A Delsarte–Yudin test of the mirrors of the reflection group G(3, 3, 7) as a ground state of 1/(r² + 2) on ℂP⁶

N = 63 pure states of a system with 7 levels act as classical particles. Unit vectors x and y have the distance r = √(1 − |⟨x,y⟩|²). The energy E sums 1/(r² + 2) over all 1953 pairs, and E₀ is its minimum. The candidate is the states (|i⟩ − ω|j⟩)/√2 with i < j and ω³ = 1.

Bounds are rounded outwards (lower ones down, upper ones up). Unlike other decimals, differences from a bound (also as percentages) use its printed value.

On the same two levels, the other phases give |1 + ω|²/4 = 1/4, 1/4. The 30 states that share one level give 1/4, and the rest are orthogonal.

With t = |⟨x,y⟩|², a pair has f(t) = 1/(3 − t). The zonal polynomials of ℂP⁶ are P₁ = (7t − 1)/6, P₂ = (36t² − 16t + 1)/21, P₃ = (165t³ − 135t² + 27t − 1)/56, … Decimals are calculated from unrounded values, and then rounded.
t | partners n | f | P₁ | P₂ | P₃
0 | 30 | 1/3 | −1/6 | 1/21 | −1/56
1/4 | 32 | 4/11 | 1/8 | −1/28 | −1/512
So E/N = ½ Σ n f = 119/11. The candidate's structure factors S_k = 1 + Σ n P_k are S₁ = 0, S₂ = 9/7, S₃ = 45/112, so it's a 1-design. Any configuration's S_k are sums of squares, and for h = Σ c_k P_k,
2E/N = 63c₀ − h(1) + Σ n (f − h) + Σ_(k≥1) c_k S_k.
A bound needs h ≤ f and c₁, c₂, … ≥ 0.

Interpolating f at its own 0, 1/4, 1/4 gives Newton coefficients 1/3, 4/33, 16/363, and h = 27/77 + (848/7623) P₁ + (28/1089) P₂. It proves E₀/N ≥ 10.8016, and misses the candidate by (c₂S₂)/2 ≈ 0.017.

In an ideal 2-design, the 62 partners would have Σt = 8, Σt² = 5/4. Radau quadrature puts them at 0 and the root of 32t − 5, with weights 10.8, 51.2. The divided differences of f at 0, 5/32, 5/32 are
order 0: 1/3, 32/91, 32/91
order 1: 32/273, 1024/8281
order 2: 1024/24843
Newton's products expand as
t = 1/7 + (6/7) P₁
t(t − 5/32) = 3/224 + (83/336) P₁ + (7/12) P₂
So h = 20325/57967 + (57728/521703) P₁ + (256/10647) P₂. The slack f − h = (1024/24843)t(t − 5/32)²/(3 − t) is nonnegative on [0, 1). Hence E₀/N ≥ (63c₀ − h(1))/2 = (63 × 20325/57967 − 4019/8281)/2, and
10.8021 ≤ E₀/N ≤ 10.8182.

These bounds differ by 0.0161, which is 30% of the 0.0535 saved over random positions. Of the slack, 3.3% comes from t = 1/4 and 96.7% from S₂. The candidate is not a ground state: numerical descent reaches a verified E/N ≤ 10.8024, which is below the candidate's E/N by 0.0158, or 98% of the gap. So 10.8021 ≤ E₀/N ≤ 10.8024.

Lower degrees give 10.797 (degree 1, contacts at 0.129).